43 particles with the Yukawa repulsion exp(−2r)/r in a periodic 2D cell

43 identical classical particles lie in a periodic cell of area 43, which is a 1 : 3 rectangle. They and their images interact by v(r) = exp(−2r)/r. Enclose e₀, the least value of the energy per particle e.

Bounds, including those on the frustration, are rounded outwards (lower ones down, upper ones up). Gaps come from the printed bounds.

The edges are 3.786, 11.358, and the wave exp(2πik·x) with indices (n₁ n₂) has k² = q/129, where q = 9n₁² + n₂². Take Ewald's split v = s + w with s = ∫ exp(−τr²) exp(−1/τ) dτ/√(πτ) over τ > π, and let a hat denote the Fourier transform. Then e = b + ½ Σ s(r) + ½ Σ m ŵ(k). The first sum is over a particle's partners and images, averaged over particles, and the second over k ≠ 0, with m = |Σ exp(2πik·x)|²/1849. The constant is b = [ŵ(0) − w(0)]/2 = 0.3650504. Both sums are nonnegative, so e₀ ≥ 0.3650.

A Bravais lattice fits if its reciprocal basis has integer indices with determinant ±43. The best found are:
basis | q | first three r (partners) | ½ Σ s | ½ Σ m ŵ | e, at most
(3 −7) (1 12) | 130, 153 | 1.004 (2), 1.089 (2), 1.145 (2) | 0.016378 | 0.014251 | 0.395680
(1 11) (4 1) | 130, 145 | 1.004 (2), 1.06 (2), 1.185 (2) | 0.016800 | 0.014597 | 0.39645
(2 −9) (3 8) | 117, 145 | 0.952 (2), 1.06 (2), 1.324 (2) | 0.020167 | 0.017316 | 0.40254
(1 10) (4 −3) | 109, 153 | 0.919 (2), 1.089 (2), 1.392 (2) | 0.02287 | 0.01946 | 0.4074
The best of 304 numerical descents is lower by 5.0×10⁻⁵. A particle's nearest partners average 0.19 at 0.96–0.97, 0.28 at 0.99, 5.07 at 1.01–1.14, 0.093 at 1.15, 0.093 at 1.17 and 0.093 at 1.21, and its verified energy gives e₀ ≤ 0.395630.

Following Delsarte and Yudin, move a function g(x) = Σ g_k cos(2πk·x)/43 from the first sum to the second. Both stay nonnegative if g lies below s summed over images and g_k ≥ −ŵ(k), and the bound rises by [g₀ − g(0)]/2. Linear programs find g, and Taylor bounds on boxes prove the inequality. Gaps are relative to the 0.0306 between b and the upper bound. Unused waves have g_k = 0, so their ½ Σ m ŵ is dropped, which is listed for the best trial on the same scale. The relaxed (dual) optimum can give an unused wave an impossible m ≤ −0.002, and the first with k² < 5.5 is named.
q up to | waves | lower bound | gap | dropped | violated | seconds
40 | 44 | 0.3672 | 93% | 46% | m(1 6) = −0.32 | 0.2
85 | 92 | 0.3772 | 60% | 45% | m(1 9) = −0.34 | 0.3
144 | 144 | 0.3798 | 52% | 24% | m(4 2) = −0.084 | 0.4
289 | 304 | 0.39345 | 7.1% | under 0.1% | m(2 16) = −0.20 | 0.4
433 | 444 | 0.39375 | 6.1% | under 0.1% | m(7 0) = −0.12 | 1.8
648 | 682 | 0.393766 | 6.1% | under 0.1% | m(3 24) = −0.041 | 1.9
So 0.393766 ≤ e₀ ≤ 0.395630.

Some waves of the best certificate, with m averaged over those related by symmetry (uncertified; 0 means zero within the solvers' tolerance):
indices | number | q | k | ŵ | ŵ + g_k | m, relaxed | m, trial
(0 1) | 2 | 1 | 0.088 | 1.23 | 1.27 | 0 | 2×10⁻⁶
(0 2) | 2 | 4 | 0.176 | 0.995 | 1.03 | 0 | 5×10⁻⁷
(0 3) | 2 | 9 | 0.264 | 0.725 | 0.750 | 0 | 5×10⁻⁸
(3 1) | 4 | 82 | 0.797 | 0.0366 | 0.0220 | 0 | 0.0026
(2 9) | 4 | 117 | 0.952 | 0.0118 | 0.0019 | 0 | 0.013
(3 6) | 4 | 117 | 0.952 | 0.0118 | 0.0017 | 0 | 0.0002
(0 11) | 2 | 121 | 0.968 | 0.0104 | 0.0013 | 0 | 0.033
(1 11) | 4 | 130 | 1.004 | 0.00788 | 6.4×10⁻⁵ | 0 | 0.090
(3 7) | 4 | 130 | 1.004 | 0.00788 | 0.00030 | 0 | 0.0042
(2 10) | 4 | 136 | 1.027 | 0.00656 | 0 | 0.16 | 0.16
(0 12) | 2 | 144 | 1.057 | 0.00514 | 0 | 0.037 | 0.015
(4 0) | 2 | 144 | 1.057 | 0.00514 | 0 | 0.31 | 0.40
(3 8) | 4 | 145 | 1.060 | 0.00499 | 0 | 0.28 | 0.025
(4 1) | 4 | 145 | 1.060 | 0.00499 | 0 | 0.045 | 0.14
(4 2) | 4 | 148 | 1.071 | 0.00456 | 0 | 0.050 | 0.099
(1 12) | 4 | 153 | 1.089 | 0.00393 | 0 | 0.25 | 0.048
(4 3) | 4 | 153 | 1.089 | 0.00393 | 0 | 0.11 | 0.043
(2 11) | 4 | 157 | 1.103 | 0.00348 | 0 | 0.31 | 0.46
(4 4) | 4 | 160 | 1.114 | 0.00319 | 0 | 0.12 | 0.011
(3 9) | 4 | 162 | 1.121 | 0.00300 | 0.00012 | 0 | 0.071
(0 13) | 2 | 169 | 1.145 | 0.00244 | 0.00057 | 0 | 0.00092
Over all waves, and from unrounded values, the trial's ½ Σ (ŵ + g_k) m is 49% of the gap, with 6% from (3 1), and its pairs' s − g is the rest.

The infinite triangular crystal has e = 0.393543. This cell provably frustrates it, by between 0.00022 and 0.0021 per particle.